Bounds from closed walks for the Hubbard model on the rectangular lattice at n = 1

Spin-½ electrons move on an infinite two-dimensional lattice. The bond vectors, in the lattice basis, are of two types:
  α (chains): (1,0), with t = 1
  β (between chains): (0,1), with t = 0.8
Each site has four bonds.

  H = −Σ_bonds t T_ij + Σ_sites U d_i,

with T_ij = Σ_σ (c†_iσ c_jσ + h.c.), n_i = n_i↑ + n_i↓ and d_i = n_i↑ n_i↓. Here U = 8. There is n = 1 electron per site, and e is the ground-state energy per site. What do closed walks prove about e and ⟨d⟩?

Bounds are rounded outwards (lower ones down, upper ones up). Gaps come from the printed bounds, as does the percentage after “at least”, which is rounded down.

The Langer–Mattis bound. The lattice is bipartite, so averaging over particle–hole conjugation makes every ⟨n_iσ⟩ = ½. Then b_iσ = (2n_i,−σ − 1)c_iσ has {b, b†} = 1 and ⟨{c, b†}⟩ = 0, so c and b obey Pauli's principle as two orbitals would. Since d = (c†b + b†c)/4 + n_σ/2, H is quadratic in them apart from U/4 per site, and a level ε of the hopping matrix gives the block [[ε, 1], [1, 0]] for each spin. Filling the negative levels gives
  e ≥ 2 − avg √(ε² + 4),
where avg is the mean over that matrix's spectrum. The Fermi sea in a staggered magnetic field ±Δ has ⟨d_i⟩ = ¼ − m_i², m_i being its staggered shift of ⟨n_i↑⟩. With |U|m² ≥ 2Δm − Δ²/|U|,
  e ≤ 2 + Δ²/8 − avg √(ε² + Δ²).

The band is ε = −2 cos k₁ − 1.6 cos k₂. Let w count the walks of j steps to each site, weighted by the product of their t. Then Σw², averaged over the start, is M_2j = avg ε^2j.
  From the origin, by j:
    1: 1 on (−1,0), (1,0); 0.8 on (0,−1), (0,1). Σw² = 3.28.
    2: 3.28 on (0,0); 1.6 on (−1,−1), (−1,1), (1,−1), (1,1); 1 on (−2,0), (2,0); 0.64 on (0,−2), (0,2). Σw² = 23.8176.
    3: 6.84 on (−1,0), (1,0); 6.336 on (0,−1), (0,1); 2.4 on (−2,−1), (−2,1), (2,−1), (2,1); 1.92 on (−1,−2), (−1,2), (1,−2), (1,2); 1 on (−3,0), (3,0); 0.512 on (0,−3), (0,3). Σw² = 214.17088.
    4: 23.8176 on (0,0); 15.744 on 4 sites; 11.68 on (−2,0), (2,0); 9.3184 on (0,−2), (0,2); 3.84 on 4 sites; 3.2 on 4 sites; 2.048 on 4 sites; 1 on (−4,0), (4,0); 0.4096 on (0,−4), (0,4). Σw² ≈ 2124.3.
    5: 60.688 on (−1,0), (1,0); 57.9968 on (0,−1), (0,1); 31.36 on 4 sites; 27.392 on 4 sites; 17.8 on (−3,0), (3,0); 11.8784 on (0,−3), (0,3); 6.4 on 4 sites; 5.12 on 4 sites; 4 on 4 sites; 2.048 on 4 sites; 1 on (−5,0), (5,0); 0.32768 on (0,−5), (0,5). Σw² ≈ 22296.
Carried on to j = 6, this gives M_2 = 3.28, M_4 = 23.8176, M_6 = 214.17088, M_8 ≈ 2124.3, M_10 ≈ 22296 and M_12 ≈ 242770. Numbers marked ≈ are rounded from exact fractions, which the later steps use.

In x = ε², the square root has negative even derivatives and positive odd ones. So Gauss's quadrature overestimates its mean, and Radau's, with an extra node at x = 0, underestimates it.
  One Gauss node, at M_2: e ≥ 2 − √(3.28 + 4) ≥ −0.6982.
  One Radau node, at M_4/M_2 = 7443/1025 with weight M_2²/M_4 = 3362/7443, and Δ = 3.6: 2 + 1.62 − (4081/7443) × 3.6 − (3362/7443)√(7443/1025 + 12.96) gives e ≤ −0.3850.
More nodes are zeros of the orthogonal polynomials P_(j+1) = εP_j − a_j P_(j−1), with a_j = 3.28, 4081/1025, ≈3.1564, ≈3.3895, ≈3.2430, ≈3.2598. An equation with ≈ has rounded coefficients, and the nodes solve the exact one. Each sum is of weight × square root, and its bound is certified from unrounded values.
  Gauss, to M_6: x² − 10.418x + 10.353 ≈ 0 at 1.11260 and 9.30528; 0.73545 × 2.26111 + 0.26455 × 3.64764 ≈ 2.62792, so e ≥ −0.6280.
  Radau, to M_8, Δ = 3.6: x² − 13.807x + 34.966 ≈ 0 at 3.34066 and 10.46671; 0.38595 × 3.60000 + 0.44163 × 4.03741 + 0.17242 × 4.84011 ≈ 4.00699, so e ≤ −0.3869.
  Gauss, to M_10: x³ − 17.05x² + 68.751x − 33.575 ≈ 0 at 0.56486, 5.32655 and 11.15894; 0.57852 × 2.13655 + 0.30006 × 3.05394 + 0.12142 × 3.89345 ≈ 2.62514, so e ≥ −0.6252.
  Radau, to M_12, Δ = 3.6: x³ − 20.31x² + 113.76x − 147.56 ≈ 0 at 1.85574, 6.85490 and 11.59954; 0.29813 × 3.60000 + 0.39201 × 3.84912 + 0.21955 × 4.45139 + 0.09031 × 4.95576 ≈ 4.00702, so e ≤ −0.3870.
Walks of 16, 24 or 32 steps give −0.6250 ≤ e ≤ −0.3870, in <0.1 s. By Radau's rule the lower formula is at most −0.6249.

Anderson's bound instead spreads one cell of H − μN over equivalent terms of an operator h on the sites 01 02 10 11 12 21, numbered from 1, and takes its lowest level over all particle numbers. Sites are named by position, so 10 is the site at (1,0). The best weights, at μ = 4.03, round to
  h = −0.51 T_14 − 0.08 T_25 − 0.41 T_46 − 0.1 T_12 − 0.3 T_34 − 0.4 T_45 + 0.86 d_1 + 0.31 d_2 − 0.03 d_3 + 6.05 d_4 + 0.47 d_5 + 0.34 d_6 − 0.43 n_1 − 0.16 n_2 + 0.01 n_3 − 3.03 n_4 − 0.24 n_5 − 0.18 n_6.
With 0, 1, 2, … electrons the lowest levels are about 0.00, −3.26, −4.06, −4.31, −4.53, −4.675, −4.686, −4.685, −4.55, −4.35, −4.10, −3.31, −0.06. The proved minimum gives e ≥ −4.6862 + 4.03 = −0.6562. A separate certificate, not shown, has less rounded coefficients, and its own minimum over all particle numbers gives −0.6561.
Below, U varies, and the best bounds' gap is relative to |upper bound|.
U | Langer–Mattis | cluster | upper bound | gap
2 | −1.1250 | −1.3789 | −1.0020 | 12%
4 | −0.8982 | −1.0624 | −0.6783 | 32%
8 | −0.6250 | −0.6561 | −0.3870 | 61%
16 | −0.3731 | −0.3220 | −0.2019 | 59%
32 | −0.1996 | −0.1479 | −0.1021 | 45%
The cluster is better at U = 16 and 32. At large U the two formulas tend to −6.56/|U| and −3.28/|U|.

At U = 8, a matrix-product state of bond dimension 120 on independent strips improves the upper bound to −0.4022, so at least 6% of the gap between the two 32-step bounds lies on the upper side. Thus −0.6250 ≤ e ≤ −0.4022. The lower bound comes from walks of 32 steps, by a separate certificate that is not shown. Since e is concave in U with slope ⟨d⟩, the chord to U = 32 gives ⟨d⟩ ≥ (−0.1479 + 0.4022)/24 ≥ 0.010, and that to U = 2 gives ⟨d⟩ ≤ (−0.4022 + 1.1250)/6 ≤ 0.121. Uncertified, the lower formula's slope is 0.050, and the best trial state has 0.042.